Anticommuting sets for a multi-spin Ising model in a transverse field on two squares that share a corner

Each site has a spin ½ with Pauli matrices X, Y, Z, and a string is a product of these. Enclose the lowest eigenvalue E₀ of
  (a) H = 4Z₁Z₂Z₃Z₄ + 4Z₄Z₅Z₆Z₇ − X₁ − X₂ − X₃ − X₄ − X₅ − X₆ − X₇
  (b) H = −Z₁Z₂Z₃Z₄ − Z₄Z₅Z₆Z₇ − 2X₁ − 2X₂ − 2X₃ − 2X₄ − 2X₅ − 2X₆ − 2X₇
  (c) H = −3Z₁Z₂Z₃Z₄ − 3Z₄Z₅Z₆Z₇ − 5X₁ − 3X₂ − 2X₃ − 5X₄ − 2X₅ − 3X₆ − 5X₇

Bounds are rounded outwards (lower ones down, upper ones up). Percentages come from the rounded numbers as printed.

(a) Giving each term its own lowest eigenvalue, E₀ ≥ −15. These terms anticommute:
  Z₁Z₂Z₃Z₄ with X₁, X₂, X₃, X₄
  Z₄Z₅Z₆Z₇ with X₄, X₅, X₆, X₇
A sum Σ aP of mutually anticommuting strings squares to Σ a², so it is at least −√(Σ a²). Splitting the terms into such groups,
  −X₄ + 4Z₁Z₂Z₃Z₄ ≥ −√(1 + 16) = −√17
  −X₇ + 4Z₄Z₅Z₆Z₇ ≥ −√(1 + 16) = −√17
  −X₁ − X₂ − X₃ − X₅ − X₆ ≥ −5 (term by term)
and E₀ ≥ −5 − 2√17 ≥ −13.2463.

Putting a = ⟨P⟩ gives Σ⟨P⟩² ≤ 1 on any such set. These inequalities can be added with weights, even where the sets overlap. The weighted sets
  2 × {Z₁Z₂Z₃Z₄, X₁}
  2 × {Z₁Z₂Z₃Z₄, X₂}
  2 × {Z₁Z₂Z₃Z₄, X₃}
  1 × {Z₁Z₂Z₃Z₄, X₄}
  1 × {Z₄Z₅Z₆Z₇, X₄}
  2 × {Z₄Z₅Z₆Z₇, X₅}
  2 × {Z₄Z₅Z₆Z₇, X₆}
  2 × {Z₄Z₅Z₆Z₇, X₇}
add up to 7⟨Z₁Z₂Z₃Z₄⟩² + 7⟨Z₄Z₅Z₆Z₇⟩² + 2⟨X₁⟩² + 2⟨X₂⟩² + 2⟨X₃⟩² + 2⟨X₄⟩² + 2⟨X₅⟩² + 2⟨X₆⟩² + 2⟨X₇⟩² ≤ 14. By Cauchy–Schwarz, with each squared coupling divided by its coefficient in that sum,
  ⟨H⟩² ≤ 14·(16/7 + 16/7 + 1/2 + 1/2 + 1/2 + 1/2 + 1/2 + 1/2 + 1/2) = 113,
so E₀ ≥ −√113 ≥ −10.6302.

For an upper bound, start from the state with X₁ = X₂ = X₃ = X₄ = X₅ = X₆ = X₇ = 1. With c = cos θ and s = sin θ, U = exp(iθG/2) has U†PU = cP + i·sPG if P anticommutes with G. Apply U in turn for
  G = Z₄Z₅Y₆Z₇, c₁ = 21/29, s₁ = −20/29
  G = Z₁Z₂Y₃Z₄, c₂ = 21/29, s₂ = −20/29
Only products of the fixed strings have nonzero means in the starting state, so ⟨Z₁Z₂Z₃Z₄⟩ = s₂ = −20/29, ⟨Z₄Z₅Z₆Z₇⟩ = s₁ = −20/29, ⟨X₁⟩ = ⟨X₂⟩ = ⟨X₃⟩ = c₂ = 21/29, ⟨X₄⟩ = c₁c₂ = 441/841, ⟨X₅⟩ = ⟨X₆⟩ = ⟨X₇⟩ = c₁ = 21/29. This gives ⟨H⟩ = 4·(−20/29) + 4·(−20/29) − 21/29 − 21/29 − 21/29 − 441/841 − 21/29 − 21/29 − 21/29 = −8735/841 ≤ −10.3864.

Hence −10.6302 ≤ E₀ ≤ −10.3864, a gap of 2.3% of the trial energy's depth below the spectrum's mean (at 0). Numerically (uncertified) E₀ ≈ −10.4231, so the lower bound has 85% of the slack. In the numerical ground state the sets have Σ⟨P⟩² ≈ 1.00, 1.00, 1.00, 0.78, 0.78, 1.00, 1.00, 1.00. Equality in the bound would need, among other things, ⟨X₄⟩ ≈ 0.66, where that state has 0.48.

(b) Term by term, E₀ ≥ −16. Grouping the terms,
  −2X₄ − Z₁Z₂Z₃Z₄ ≥ −√(4 + 1) = −√5
  −2X₇ − Z₄Z₅Z₆Z₇ ≥ −√(4 + 1) = −√5
  −2X₁ − 2X₂ − 2X₃ − 2X₅ − 2X₆ ≥ −10 (term by term)
and E₀ ≥ −10 − 2√5 ≥ −14.4722.

The weighted sets
  1 × {Z₁Z₂Z₃Z₄, X₁}
  1 × {Z₁Z₂Z₃Z₄, X₂}
  1 × {Z₁Z₂Z₃Z₄, X₃}
  1 × {Z₁Z₂Z₃Z₄, X₄}
  1 × {Z₄Z₅Z₆Z₇, X₅}
  1 × {Z₄Z₅Z₆Z₇, X₆}
  1 × {Z₄Z₅Z₆Z₇, X₇}
add up to 4⟨Z₁Z₂Z₃Z₄⟩² + 3⟨Z₄Z₅Z₆Z₇⟩² + ⟨X₁⟩² + ⟨X₂⟩² + ⟨X₃⟩² + ⟨X₄⟩² + ⟨X₅⟩² + ⟨X₆⟩² + ⟨X₇⟩² ≤ 7. By Cauchy–Schwarz,
  ⟨H⟩² ≤ 7·(1/4 + 1/3 + 4 + 4 + 4 + 4 + 4 + 4 + 4) = 2401/12,
so E₀ ≥ −49√3/6 ≥ −14.1451.

For an upper bound, take the state with X₁ = X₂ = X₃ = X₄ = X₅ = X₆ = X₇ = 1. Only products of the fixed strings have nonzero means, so ⟨Z₁Z₂Z₃Z₄⟩ = ⟨Z₄Z₅Z₆Z₇⟩ = 0. This gives ⟨H⟩ = −2 − 2 − 2 − 2 − 2 − 2 − 2 = −14.

Hence −14.1451 ≤ E₀ ≤ −14, a gap of 1.0% of the trial energy's depth below the spectrum's mean (at 0). Numerically E₀ ≈ −14.1247, so the upper bound has 86% of the slack. In the ground state the sets have Σ⟨P⟩² ≈ 1.00, 1.00, 1.00, 0.98, 1.00, 1.00, 1.00. Equality in the bound would need, among other things, ⟨Z₄Z₅Z₆Z₇⟩ ≈ 0.16, where that state has 0.12.

(c) Term by term, E₀ ≥ −31. Grouping the terms,
  −5X₄ − 3Z₁Z₂Z₃Z₄ ≥ −√(25 + 9) = −√34
  −5X₇ − 3Z₄Z₅Z₆Z₇ ≥ −√(25 + 9) = −√34
  −5X₁ − 3X₂ − 2X₃ − 2X₅ − 3X₆ ≥ −15 (term by term)
and E₀ ≥ −15 − 2√34 ≥ −26.6620.

The weighted sets
  8 × {Z₁Z₂Z₃Z₄, X₁}
  5 × {Z₁Z₂Z₃Z₄, X₂}
  3 × {Z₁Z₂Z₃Z₄, X₃}
  4 × {Z₁Z₂Z₃Z₄, X₄}
  4 × {Z₄Z₅Z₆Z₇, X₄}
  3 × {Z₄Z₅Z₆Z₇, X₅}
  5 × {Z₄Z₅Z₆Z₇, X₆}
  8 × {Z₄Z₅Z₆Z₇, X₇}
add up to 20⟨Z₁Z₂Z₃Z₄⟩² + 20⟨Z₄Z₅Z₆Z₇⟩² + 8⟨X₁⟩² + 5⟨X₂⟩² + 3⟨X₃⟩² + 8⟨X₄⟩² + 3⟨X₅⟩² + 5⟨X₆⟩² + 8⟨X₇⟩² ≤ 40. By Cauchy–Schwarz,
  ⟨H⟩² ≤ 40·(9/20 + 9/20 + 25/8 + 9/5 + 4/3 + 25/8 + 4/3 + 9/5 + 25/8) = 1985/3,
so E₀ ≥ −25.7229.

For an upper bound, start from the state with X₁ = X₂ = X₃ = X₄ = X₅ = X₆ = X₇ = 1. Apply U in turn for
  G = Y₁Z₂Z₃Z₄, c₁ = 40/41, s₁ = 9/41
  G = Z₄Z₅Z₆Y₇, c₂ = 40/41, s₂ = 9/41
Then ⟨Z₁Z₂Z₃Z₄⟩ = s₁ = 9/41, ⟨Z₄Z₅Z₆Z₇⟩ = s₂ = 9/41, ⟨X₁⟩ = ⟨X₂⟩ = ⟨X₃⟩ = c₁ = 40/41, ⟨X₄⟩ = c₁c₂ = 1600/1681, ⟨X₅⟩ = ⟨X₆⟩ = ⟨X₇⟩ = c₂ = 40/41. This gives ⟨H⟩ = −3·(9/41) − 3·(9/41) − 5·(40/41) − 3·(40/41) − 2·(40/41) − 5·(1600/1681) − 2·(40/41) − 3·(40/41) − 5·(40/41) ≤ −25.5883.

Hence −25.7229 ≤ E₀ ≤ −25.5883, a gap of 0.53% of the trial energy's depth below the spectrum's mean (at 0). Numerically E₀ ≈ −25.5969, so the lower bound has 94% of the slack. In the ground state the sets have Σ⟨P⟩² ≈ 1.00, 1.00, 1.00, 0.96, 0.96, 1.00, 1.00, 1.00. Equality in the bound would need, among other things, ⟨X₃⟩ ≈ 1.04, ⟨X₅⟩ ≈ 1.04 and ⟨Z₁Z₂Z₃Z₄⟩ ≈ 0.23, where that state has 0.98, 0.98 and 0.20.